Local-energy lower bounds in the singlet M = 0⁺ sector of charges −1, −1, +2 with masses 1, 1, 1 in a plane

Particles 1, 2 and 3 have charges −1, −1, +2 and masses 1, 1, 1, and move in a continuous plane, with 1/r potentials. The first two are identical, with spin ½. With ħ = 1,
H = p₁²/2 + p₂²/2 + p₃²/2 − 2/r₁ − 2/r₂ + 1/r₁₂,
where r₁ and r₂ are measured from particle 3 and p₃ = −p₁ − p₂.
The singlet M = 0⁺ sector has angular momentum 0, even parity under reflection and symmetry in the positions of 1 and 2. Its continuum starts at E∞ = −4, the 1s energy of the pair (1, 3), whose reduced mass is 0.5. Bound the bottom E₁ of its spectrum from below without knowing any higher level, with gaps relative to the binding energy B = E∞ − E₁.

Bounds and the final range are rounded outwards (lower ends down, upper ends up). Gaps come from the printed numbers.

Barta's inequality. Take φ = exp(−S), which needn't be normalizable. Writing ψ = φf gives ⟨H⟩ = ∫ |φ|² Σᵢ|∇ᵢf|²/(2mᵢ) + ⟨Hφ/φ⟩, so E₁ is at least the infimum of the local energy Hφ/φ = V + Σᵢ(ΔᵢS − |∇ᵢS|²)/(2mᵢ). The poles of the potential V cancel if S's slope in each distance is exactly that pair's reduced mass times its attraction, divided by ½ (in a plane), here 0.5 × 2/0.5 and −0.5 × 1/0.5. That gives S₀ = 2r₁ + 2r₂ − r₁₂ and, with θᵢ the angle at particle i,
Hφ/φ = −9 + 2 cos θ₁ + 2 cos θ₂ − 4 cos θ₃.
This is least on a straight line, since a stationary triangle would need all three cosines' coefficients to share a strict sign. With particle 1, 2 or 3 in the middle it is −13, −13 or −1, so E₁ ≥ −13. Dropping the repulsion and p₃² gives −16, which is worse. From above, 145 Hylleraas terms give E₁ ≤ −6.0336, which sets the scale B ≈ 2.034.

Cubic corrections. Take S = S₀ + P/(ℓ² + r₁² + r₂²) with ℓ = 1, where the cubic P leaves those slopes unchanged wherever two particles meet. Hφ/φ is concave in P, so the best P solves a convex problem. Its terms were dropped one at a time, always the one least missed on a sample of triangles. The table admits them in the reverse order, and gives the best bound so far:
term added | E₁ ≥ | gap/B
r₁₂² | −13 | 3.4
(r₁³ + r₂³) | −10.5 | 2.2
(r₁ + r₂)(r₁r₂ − r₁₂²) | −9.32 | 1.6
r₁₂³ | −9.31 | 1.6
[r₁r₂(r₁ + r₂ − r₁₂) + r₁₂(r₁² + r₂²)/2] | −8.69 | 1.3
(r₁² + r₂²) | −8.58 | 1.3
With all the terms, ℓ = 0.2 gives −10.16, ℓ = 0.6 gives −8.89 and ℓ = 3 gives −9.88.

Certificates. Clearing denominators turns Hφ/φ − E into a polynomial of degree 11, and its Bernstein coefficients are checked to be nonnegative on boxes of size and shape that cover all triangles, however large. With P's coefficients rounded, which can cost a little,
P = 1.2r₁₂² − 1.1(r₁³ + r₂³) proves E₁ ≥ −10.54;
P = 1.2r₁₂² − 0.48(r₁³ + r₂³) − 0.19(r₁ + r₂)(r₁r₂ − r₁₂²) proves E₁ ≥ −9.33;
P = 1.24r₁₂² − 1.13(r₁³ + r₂³) − 0.696r₁₂³ − 0.99(r₁ + r₂)(r₁r₂ − r₁₂²) + 1.32[r₁r₂(r₁ + r₂ − r₁₂) + r₁₂(r₁² + r₂²)/2] proves E₁ ≥ −8.7. On a few triangles, the local energy of S₀ compares as follows with that for the last P, whose three parts use the unrounded slopes:
r₁, r₂, r₁₂ | Hφ/φ for S₀ | S's three slopes | V | terms linear in S | quadratic term | Hφ/φ
0.3, 0.6, 0.3 | −13.0 | 1.94, 1.42, −0.207 | −6.7 | 8.7 | −8.7 | −6.7
0.3, 1.5, 1.8 | −1.0 | 2.12, 0.588, 0.516 | −7.4 | 7.2 | −5.3 | −5.5
0.6, 0.9, 1.2 | −4.9 | 1.66, 1.07, 0.656 | −4.7 | 1.9 | −5.2 | −8.0
0.6, 3, 3 | −7.2 | 2.15, 0.554, 0.335 | −3.7 | 3.7 | −5.4 | −5.4
1.2, 1.5, 0.3 | −13.0 | 1.78, 1.29, −0.527 | 0.3 | 1.4 | −7.7 | −6.0
1.8, 2.4, 3 | −6.2 | 1.52, 0.883, 0.383 | −1.61 | 0.25 | −3.84 | −5.20

What holds the cubic bound down at ℓ = 1. The dual optimum (uncertified) is a distribution over the triangles where Hφ/φ is least, here with r₁ ≤ r₂. Each row merges nearby triangles and shows the heaviest:
weight | r₁, r₂, r₁₂
37% | 0.64, 0.65, 1.17
30% | 0.264, 0.264, ≈ 0 (flat)
12% | ≈ 0, 0.508, 0.508 (flat)
11% | infinitely large, as 1.00 : 1.00 : ≈ 0 (flat)
10% | infinitely large, as ≈ 0 : 1.00 : 1.00 (flat)
< 1% | all others

Higher degrees. Take S = S₀ + P/(ℓ² + r₁² + r₂²)ⁿ, with P of degree 2n + 1 and ℓ from a coarse scan:
n | coefficients | ℓ | E₁ ≥ | gap/B | seconds
1 | 6 | 1 | −8.58 | 1.3 | 0.2
2 | 23 | 0.8 | −6.531 | 0.24 | 0.7
3 | 55 | 0.6 | −6.151 | 0.058 | 6
4 | 106 | 0.4 | −6.0665 | 0.016 | 20
So −6.0665 ≤ E₁ ≤ −6.0336. The binding energy lies between 2.0336 and 2.0665.